28 free fermions in a polyomino of 14 squares

· · A · · ·
B C D E F G
H I J · K L
M · · · · ·
N · · · · ·

A to N are unit squares. Spinless fermions fill the lowest 28 levels λₙ of the continuum −∇² in their union, which has hard walls. Bound each level and the total energy. Which level is sin πx sin πy?

Bounds are rounded outwards (lower ones down, upper ones up). Gaps and percentages come from the printed bounds.

With area 14, the Li–Yau bound on the sum is 2π×28²/14 ≥ 351.8. Cutting the region into rectangles, and freeing each side that isn't entirely wall, lowers every level. A rectangle's levels are π² times the sum of (half-waves/length)² along x and y:

piece | size | hard on | levels/π²
A | 1×1 | left, right, top | 1 + (1/2)² = 5/4; too high: 1 + (3/2)² = 13/4
BH | 1×2 | left, top | (1/2)² + (1/4)² = 5/16; (1/2)² + (3/4)² = 13/16; (1/2)² + (5/4)² = 29/16; (3/2)² + (1/4)² = 37/16; (3/2)² + (3/4)² = 45/16; too high: (1/2)² + (7/4)² = 53/16
CDIJ | 2×2 | bottom | 0 + (1/4)² = 1/16; (1/2)² + (1/4)² = 5/16; 0 + (3/4)² = 9/16; (1/2)² + (3/4)² = 13/16; 1 + (1/4)² = 17/16; 0 + (5/4)² = 25/16; 1 + (3/4)² = 25/16; (1/2)² + (5/4)² = 29/16; (3/2)² + (1/4)² = 37/16; 1 + (5/4)² = 41/16; (3/2)² + (3/4)² = 45/16; too high: 0 + (7/4)² = 49/16
E | 1×1 | bottom, top | 0 + 1 = 1; 1 + 1 = 2; too high: 0 + 2² = 4
FGKL | 2×2 | right, bottom, top | (1/4)² + (1/2)² = 5/16; (3/4)² + (1/2)² = 13/16; (1/4)² + 1 = 17/16; (3/4)² + 1 = 25/16; (5/4)² + (1/2)² = 29/16; (1/4)² + (3/2)² = 37/16; (5/4)² + 1 = 41/16; (3/4)² + (3/2)² = 45/16; too high: (7/4)² + (1/2)² = 53/16
MN | 1×2 | left, right, bottom | 1 + (1/4)² = 17/16; 1 + (3/4)² = 25/16; 1 + (5/4)² = 41/16; too high: 1 + (7/4)² = 65/16

Hard partitions raise every level:

piece | size | levels/π²
A, E | 1×1 | 1 + 1 = 2; too high: 1 + 2² = 5
BCDHIJ | 3×2 | (1/3)² + (1/2)² = 13/36; (2/3)² + (1/2)² = 25/36; (1/3)² + 1 = 10/9; 1 + (1/2)² = 5/4; (2/3)² + 1 = 13/9; 1 + 1 = 2; (4/3)² + (1/2)² = 73/36; (1/3)² + (3/2)² = 85/36; (2/3)² + (3/2)² = 97/36; (4/3)² + 1 = 25/9; (5/3)² + (1/2)² = 109/36; 1 + (3/2)² = 13/4; (5/3)² + 1 = 34/9; (4/3)² + (3/2)² = 145/36; (1/3)² + 2² = 37/9; too high: 2² + (1/2)² = 17/4
FGKL | 2×2 | (1/2)² + (1/2)² = 1/2; (1/2)² + 1 = 5/4; 1 + (1/2)² = 5/4; 1 + 1 = 2; (1/2)² + (3/2)² = 5/2; (3/2)² + (1/2)² = 5/2; 1 + (3/2)² = 13/4; (3/2)² + 1 = 13/4; too high: (1/2)² + 2² = 17/4
MN | 1×2 | 1 + (1/2)² = 5/4; 1 + 1 = 2; 1 + (3/2)² = 13/4; too high: 2² + (1/2)² = 17/4

Crouzeix–Raviart levels μₙ on triangles of diameter at most h give 1/λₙ ≤ 1/μₙ + (0.1893h)² (Liu). This proves λ₃₄ ≥ 40.9, which lets the Lehmann–Goerisch method turn 33 piecewise polynomial Ritz functions into lower bounds. Level by level, there are four lower bounds and two upper ones:

n | ≥ cut | ≥ enclosing 6×5 box | ≥ Liu | ≥ Lehmann | ≤ Ritz | ≤ partitioned
1 | 0.61 | 0.66 | 3.28 | 3.30390 | 3.30392 | 3.57
2 | 3.08 | 1.49 | 4.68 | 4.69825 | 4.69826 | 4.94
3 | 3.08 | 1.85 | 5.82 | 5.87132 | 5.87135 | 6.86
4 | 3.08 | 2.67 | 8.97 | 9.04824 | 9.04828 | 10.97
5 | 5.55 | 2.86 | 9.84 | 9.91560 | 9.91562 | 12.34
6 | 8.01 | 3.82 | 10.27 | 10.35278 | 10.35281 | 12.34
7 | 8.01 | 4.04 | 11.78 | 11.85238 | 11.85239 | 12.34
8 | 8.01 | 4.64 | 12.25 | 12.31432 | 12.31434 | 12.34
9 | 9.86 | 4.78 | 12.70 | 12.79182 | 12.79185 | 14.26
10 | 10.48 | 5.96 | 13.58 | 13.67000 | 13.67002 | 19.74
11 | 10.48 | 6.02 | 14.58 | 14.68567 | 14.68569 | 19.74
12 | 10.48 | 6.59 | 16.45 | 16.57565 | 16.57568 | 19.74
13 | 12.33 | 7.24 | 17.40 | 17.54073 | 17.54077 | 19.74
14 | 15.42 | 7.41 | 19.60 | 19.73920 | 19.73921 | 19.74
15 | 15.42 | 7.93 | 19.62 | 19.79582 | 19.79586 | 20.02
16 | 15.42 | 8.43 | 21.63 | 21.84582 | 21.84588 | 23.31
17 | 15.42 | 8.78 | 22.06 | 22.31718 | 22.31726 | 24.68
18 | 17.88 | 10.14 | 23.42 | 23.68080 | 23.68092 | 24.68
19 | 17.88 | 10.26 | 24.14 | 24.42918 | 24.42930 | 26.60
20 | 17.88 | 10.40 | 24.39 | 24.66722 | 24.66732 | 27.42
21 | 19.73 | 10.70 | 26.32 | 26.62314 | 26.62334 | 29.89
22 | 22.82 | 10.96 | 27.98 | 28.28499 | 28.28540 | 32.08
23 | 22.82 | 11.44 | 28.91 | 29.29349 | 29.29385 | 32.08
24 | 22.82 | 12.33 | 29.72 | 30.11695 | 30.11754 | 32.08
25 | 25.29 | 13.17 | 31.17 | 31.57651 | 31.57752 | 32.08
26 | 25.29 | 13.42 | 31.66 | 32.08883 | 32.08973 | 37.29
27 | 25.29 | 13.82 | 33.51 | 33.98482 | 33.98647 | 39.76
28 | 27.75 | 14.25 | 35.14 | 35.70967 | 35.71224 | 40.58

Below, bracketing sums the cut and partitioned columns, and the finer Liu row and the last row sum theirs. The other rows are separate runs. Rows with a polynomial degree use Lehmann–Goerisch and Ritz, on meshes that are plain or graded towards the re-entrant corners. Liu's totals are compared with the last upper bound.

method | size | total ≥ | total ≤ | gap/upper | time
bracketing | 6 and 5 pieces | 400 | 612 | 35% | –
Liu, h = 0.35 | 624 edges | 471.6 | – | 14% | 0.1 s
Liu, h = 0.088 | 10560 edges | 540.8 | – | 1.1% | 3.9 s
degree 2 | 177 functions | no bound, as Ritz value 33 is 43.21 | 577.7 | – | 30 ms
degree 3 | 433 functions | 498 | 549 | 9.3% | 0.1 s
degree 3, graded | 943 functions | 514 | 549 | 6.4% | 0.3 s
degree 5, graded | 4181 functions | 546.7742 | 546.7829 | 0.0016% | 1.1 s

The function sin πx sin πy vanishes on every grid line, so 2π² = 19.739… is an exact level. Only the enclosure of λ₁₄ contains it, so it is that level, and simple. It has 14 nodal domains, which is all that Courant's theorem allows.